Rotational levels of ⁹Be¹⁹F up to J = 80

For the ²Σ⁺ state of ⁹Be¹⁹F, with electron spin ignored, let ρ = r/(1.375 Å) > 0 be the scaled bond length and z = 1 − 1/ρ. At rotational quantum number J, in cm⁻¹,

H_J = 1.459(−d²/dρ² + J(J + 1)/ρ²) + V, V = 259600z² − 183000z³ − 103000z⁴ − 3000z⁵ + 1200000z⁶.

The constant B = 1.459 belongs to the reduced mass 6.1126 u. V was fitted to CCSD(T)/def2-TZVPP energies from 1.15 to 1.80 Å (rms error 3 cm⁻¹ about its unrounded minimum) and made to keep a single well outside that range; the rounded numbers define H_J.

Bound the lowest eigenvalue E(J) for J ≤ 80, and the rotational constant B₀ = 1.459⟨1/ρ²⟩ of the J = 0 state. All claims are about this model, not about experiment.

Bounds, including the coefficients of linear ones, the range of B₀'s percentage change and any figure marked "at least", are rounded outwards (lower ones down, upper ones up). Gaps and percentages come from the printed numbers.

By Sturm's theorem V ≥ 200250(z − 0.0002)² − 0.1 for all z < 1. The right side is Kratzer's potential, 200250/ρ² − 400419.9/ρ + 200169.8. Its 1/ρ² term joins the centrifugal one, leaving a Coulomb problem at any J. With g = 200250/1.459 = 137251.542 and n = ½ + √(g + (J + ½)²),

E(J) ≥ 200250·0.9998²·(1 − g/n²) − 0.1.

At J = 0, n = 370.975090 and E ≥ 539; at J = 80, n = 379.619760 and E ≥ 9527. The curve 197000(z + 0.002)² − 4, also under V and with its own g = 135023.989, gives a lower bound β on the next level when n is raised by 1.

Trial functions ρ^p exp(−bρ) have rational moments. For J = 0 take p = 421.5 and b = 420, so that (843 − k)⟨zᵏ⁺¹⟩ = (3 − 2k)⟨zᵏ⟩ + k⟨zᵏ⁻¹⟩ and ⟨z⟩ = 0.00356, ⟨z²⟩ = 0.00119187, ⟨z³⟩ = 7.046×10⁻⁶, ⟨z⁴⟩ = 4.23×10⁻⁶, ⟨z⁵⟩ = 8.37×10⁻⁹ and ⟨z⁶⟩ = 2.52×10⁻⁸. The kinetic energy is 1.459·420²/842 = 305.662 and ⟨V⟩ = 309.411 − 1.289 − 0.436 − 3×10⁻⁵ + 0.030. The sum ε, rounded up below, is an upper bound, and with the variance σ² Temple's lower bound is ε − σ²/(β − ε).

J | Kratzer's bound | p | b | ε | σ² | β | Temple's bound
0 | 539 | 421.5 | 420 | 613.38 | 339 | 1601 | 613.03
20 | 1147 | 420.5 | 418 | 1221.01 | 342 | 2207 | 1220.65
40 | 2893 | 419.4 | 414 | 2969.69 | 334 | 3946 | 2969.34
60 | 5717 | 416.1 | 406 | 5811.96 | 334 | 6758 | 5811.60
80 | 9527 | 412.6 | 396 | 9670.21 | 322 | 10550 | 9669.84

At J = 80 the gap between the bounds, relative to the rotational energy 9057, is 1.6% with Kratzer's curve (200 ms) and 0.0041% with Temple's (60 ms, given β). Mixing in the powers ρ^(p−2) to ρ^(p+2) gives [9670.11119, 9670.11140], or 2.3×10⁻⁶% (3 ms, given β, p and b), and with ρ^(p−4) to ρ^(p+4) the gap is 1.1×10⁻⁷% (6 ms). Those nine functions give 613.28613 ≤ E(0) ≤ 613.28614, 1220.91059 ≤ E(20) ≤ 1220.91060, 2969.59129 ≤ E(40) ≤ 2969.59130, 5811.86283 ≤ E(60) ≤ 5811.86284 and 9670.11136 ≤ E(80) ≤ 9670.11137.

H_J is linear in λ = J(J + 1), so E is a minimum of linear functions and concave in λ. It lies above the chord from λ = 0 to 6480, and below the line given by the J = 0 trial function, whose ⟨1/ρ²⟩ is 840²/(843·842). For all 81 values of J at once,

613.28 + 1.39765λ ≤ E(J) ≤ 613.38 + 1.45036λ.

At J = 40 (λ = 1640) this reads 2905.426 ≤ E ≤ 2991.9704. The chord loses 64 there, against 77 for Kratzer's curve.

B₀ is the slope at λ = 0, so it lies between the slopes of the chords on either side. The operator is just as well defined for the unphysical λ = ±¼. Thirteen functions give E ≥ 612.92359729 at λ = −¼, E ≤ 613.28613797 at 0 and E ≥ 613.64867761 at ¼, so 1.4501585 ≤ B₀ ≤ 1.4501628. Zero-point motion thus changes the rotational constant of ⁹Be¹⁹F by −0.6060% to −0.6057%. Dunham's first-order estimate, with ω = 2√(1.459·259600) and a₁ = −183000/259600 − 2, is B + 3B²(1 + a₁)/ω = 1.45015437, too low by at least 4.1×10⁻⁶.

Concavity also makes the rigid rotor E(0) + B₀λ an upper bound. Its certified excess, beside the usual centrifugal estimate (1.459²/259600)λ², is:

J | excess | estimate
20 | [1.4421, 1.4440] | 1.44645
40 | [21.9547, 21.9619] | 22.0543
60 | [109.003, 109.020] | 109.842
80 | [340.201, 340.230] | 344.31

At J = 80 the estimate is too high by at least 4.0.

Gaps and ratios use the printed bounds unless stated. Intermediate decimals and uncertified values are each rounded from full precision.